Weighted clusters for the spin-1/2 XY model on the triangular lattice with third-neighbour bonds, J = (1, 0.3), Δ = 0

Spins 1/2 sit on the infinite triangular lattice with third-neighbour bonds. Its 2D cell has one site (A), and A(1,0) is A shifted by (1,0) cells. Each cell's six bonds form two symmetry classes:
class 1, J₁ = 1: A–A(1,0), A–A(0,1), A–A(1,−1) (first neighbours, making a connected net)
class 2, J₂ = 0.3: A–A(2,0), A–A(0,2), A–A(2,−2) (third neighbours, making separate nets)
H = Σ J (SˣᵢSˣⱼ + SʸᵢSʸⱼ + Δ SᶻᵢSᶻⱼ) counts each bond once, with Δ = 0 and ħ = 1. Bound the ground-state energy per site, e.

Bounds are rounded outwards (lower ones down, upper ones up), and a tiny safety margin can shift even round values. Unless stated otherwise, gaps and percentages come from the printed numbers.

Let t₁, t₂ be the means of ⟨SˣSˣ + SʸSʸ⟩ over each class and z₁, z₂ those of ⟨SᶻSᶻ⟩ over each class. Then e = 3t₁ + 0.9 t₂. One bond splits by its total Sᶻ, with levels −0.5, 0.5, 0 in class 1; −0.15, 0.15, 0 in class 2. Term by term, e ≥ −3 × 0.5 − 3 × 0.15 = −1.9500.

Any state bounds e from above. These repeat a unit along the given cell vectors, perhaps with commuting or disjoint gates on top, so that interval arithmetic can evaluate them on the infinite lattice.
optimized unit | repeated by | e ≤
three unentangled spins | (1,1) (1,−2) | −0.4875 + 10⁻⁶
three spins with 18 commuting gates exp(−iθSᶻSᶻ), one a bond, in local axes | (1,1) (1,−2) | −0.5058
one 15-site cluster | (3,−3) (1,4) | −0.5001
one 15-site cluster joined by three 4-site and one 3-site gate | (3,−3) (1,4) | −0.5057

For Anderson's cluster bound, spread one cell's total couplings, 3 for t₁, 0.9 for t₂, 0 for z₁ and 0 for z₂, over the matching terms in a cluster, to make an operator W. Averaged over its symmetry copies, ⟨W⟩ = e in the ground state, so e ≥ λ for its lowest eigenvalue λ. The weights can be tuned, and other terms added with weights that cancel over equivalent places, since neither changes that average. These are six of 50 clusters tried with tuned weights, each the best trade-off of bound and simplicity in its size range, except V, picked as a weaker contrast:
I, A with four of its twelve neighbours: A, A(−1,0), A(1,0), A(0,−1), A(−1,1)
II, a square with three of its 25 neighbours: A, A(1,0), A(1,1), A(−1,1), A(0,1), A(0,−1), A(2,−1)
III, a triangle with six of its 22 neighbours: A, A(1,0), A(−1,0), A(2,0), A(−2,0), A(0,1), A(0,−1), A(1,−1), A(−1,1)
IV, a class-1 triangle with nine of its 21 neighbours: A, A(1,0), A(0,1), A(1,1), A(1,−1), A(−1,1), A(−1,0), A(0,−1), A(2,0), A(0,2), A(2,−1), A(−1,2)
V, a square with eight of its 25 neighbours: A, A(1,0), A(−1,2), A(0,2), A(1,1), A(−1,1), A(1,−1), A(−1,3), A(−1,0), A(2,0), A(1,2), A(−2,2)
VI, a class-1 bond with twelve of its 18 neighbours: A, A(1,0), A(0,1), A(1,−1), A(−1,0), A(2,0), A(0,−1), A(1,1), A(−1,1), A(2,−1), A(0,2), A(1,−2), A(−1,2), A(2,−2)

The table has certified lower bounds on e, with the number of free weights in brackets. The gap is from a row's best bound to the best trial state's energy, relative to that energy's magnitude, 0.5058.
cluster | sites | bonds by class | equal weights | tuned weights | added pair terms | added four-site terms | gap | seconds
I | 5 | 6+1 | −0.9593 | −0.6088 (6) | −0.6087 (8) | −0.6067 (12) | 20% | <0.1
II | 7 | 9+4 | −0.7107 | −0.5807 (12) | −0.5804 (16) | −0.5685 (83) | 12% | 0.4
III | 9 | 14+5 | −0.7376 | −0.5585 (12) | −0.5572 (16) | −0.5487 (117) | 8.5% | 3
IV | 12 | 24+12 | −0.5900 | −0.5428 (12) | −0.5395 (18) | not run | 6.7% | 2
V | 12 | 18+15 | −0.5792 | −0.5558 (4) | −0.5534 (6) | −0.5441 (50) | 7.6% | 4
VI | 14 | 29+16 | −0.5682 | −0.5358 (24) | −0.5328 (44) | not run | 5.3% | 27
On VI, tuned weights close 52% of the gap from −0.5682 and added pair terms 4.8%.

Number the sites of III from 1 to 9. Each row's terms share its weight evenly.
for | terms | equal weight | mean in a ground state of that W | tuned weight
t₁ | 1–2, 1–3 | 3/7 | 0.015 | 0.82
t₁ | 1–6, 1–7, 1–8, 1–9 | 6/7 | −0.043 | 1.33
t₁ | 2–4, 3–5 | 3/7 | −0.169 | 0.45
t₁ | 2–6, 2–8, 3–7, 3–9 | 6/7 | −0.302 | 0.19
t₁ | 6–9, 7–8 | 3/7 | −0.294 | 0.21
t₂ | 1–4, 1–5 | 0.36 | −0.282 | 0.51
t₂ | 2–3 | 0.18 | −0.268 | 0.07
t₂ | 6–7, 8–9 | 0.36 | −0.278 | 0.32
z₁ | 1–2, 1–3 | 0 | −0.004 | −0.03
z₁ | 1–6, 1–7, 1–8, 1–9 | 0 | −0.020 | 0.03
z₁ | 2–4, 3–5 | 0 | −0.046 | −0.13
z₁ | 2–6, 2–8, 3–7, 3–9 | 0 | −0.071 | 0.15
z₁ | 6–9, 7–8 | 0 | −0.073 | −0.02
z₂ | 1–4, 1–5 | 0 | −0.116 | 0.05
z₂ | 2–3 | 0 | −0.046 | 0.03
z₂ | 6–7, 8–9 | 0 | −0.060 | −0.08
Equal weights let t₁ be −0.302 on 2–6 but 0.015 on the equivalent 1–2. Tuning gives these two terms the weights 0.048 and 0.41, and both means become −0.143 in a mixture of the tuned W's lowest states. For total Sᶻ = 1/2, 3/2, 5/2, 7/2, 9/2, W's lowest levels are −0.5585, −0.5497, −0.5076, −0.4198, 0.0000. With these rounded weights, interval Cholesky factorization proves W ≥ −0.5585, so e ≥ −0.5585.

That optimum still tells apart operators that the lattice makes equivalent. Added terms equalize the sets (a) and (b) in turn.
set | added terms | mean just before its turn | weight
(a) | SˣSˣ + SʸSʸ on 2–7, 2–9, 3–6, 3–8 | 0.254 | 0
(a) | SˣSˣ + SʸSʸ on 4–6, 4–8, 5–7, 5–9 | 0.273 | −0.23
(a) | SˣSˣ + SʸSʸ on 6–8, 7–9 | 0.268 | 0.23
(b) | Sᶻ₃Sᶻ₆, Sᶻ₃Sᶻ₈, Sᶻ₂Sᶻ₇, Sᶻ₂Sᶻ₉ | −0.016 | 0.07
(b) | Sᶻ₅Sᶻ₇, Sᶻ₅Sᶻ₉, Sᶻ₄Sᶻ₆, Sᶻ₄Sᶻ₈ | −0.017 | −0.3
(b) | Sᶻ₆Sᶻ₈, Sᶻ₇Sᶻ₉ | −0.014 | 0.23
The 16 earlier weights are now 0.88, 1.22, 0.51, 0.2, 0.19, 0.56, 0.06, 0.28, −0.06, 0.02, −0.17, 0.19, 0.02, −0.04, 0.07, −0.03. With this rounding, W ≥ −0.5572, so e ≥ −0.5572, a gain of 0.0013. With unrounded weights, the two steps bring 58% and 42% of the gain.

The best lower bound is the table's entry for VI with added pair terms, whose certificate isn't printed. So −0.5328 ≤ e ≤ −0.5058, which is 0.0183 to 0.0453 below the unentangled state's −0.4875. Diagonalizing 15 sites with periods (4,−3) (1,3) gives an uncertified −0.3985, which the upper bound rules out for the infinite lattice.
uncertified mean | optimum of cluster VI | best trial state | difference × coefficient in e
t₁ | −0.1376 | −0.1318 | 0.0174
t₂ | −0.1332 | −0.1226 | 0.0095
z₁ | −0.0291 | −0.0196 | 0.0000
z₂ | −0.0225 | −0.0056 | 0.0000
The last column adds up to 0.0269, which differs from cluster VI's gap of 0.0270 owing to rounding.

Retuning cluster IV, without added terms, at other values of Δ gives these bounds, beside its uncertified means:
Δ | e ≥ | t₁ | t₂ | z₁ | z₂
−0.6 | −0.5851 | 0.00 | 0.00 | 0.25 | 0.25
−0.4 | −0.4974 | −0.14 | −0.14 | −0.03 | −0.02
−0.2 | −0.5190 | −0.14 | −0.14 | −0.03 | −0.02
0.2 | −0.5694 | −0.14 | −0.13 | −0.04 | −0.03
0.4 | −0.6016 | −0.14 | −0.13 | −0.05 | −0.04
0.8 | −0.6850 | −0.13 | −0.12 | −0.06 | −0.06
Used as a trial state at another Δ, the original ground state has energy e + (3z₁ + 0.9 z₂)(Δ), which can't be below that row's bound. Since e ≤ −0.5058, Δ = 0.8 gives 3z₁ + 0.9 z₂ ≥ (−0.6850 + 0.5058)/0.8 ≥ −0.224 and Δ = −0.4 gives 3z₁ + 0.9 z₂ ≤ (−0.4974 + 0.5058)/(−0.4) ≤ −0.021.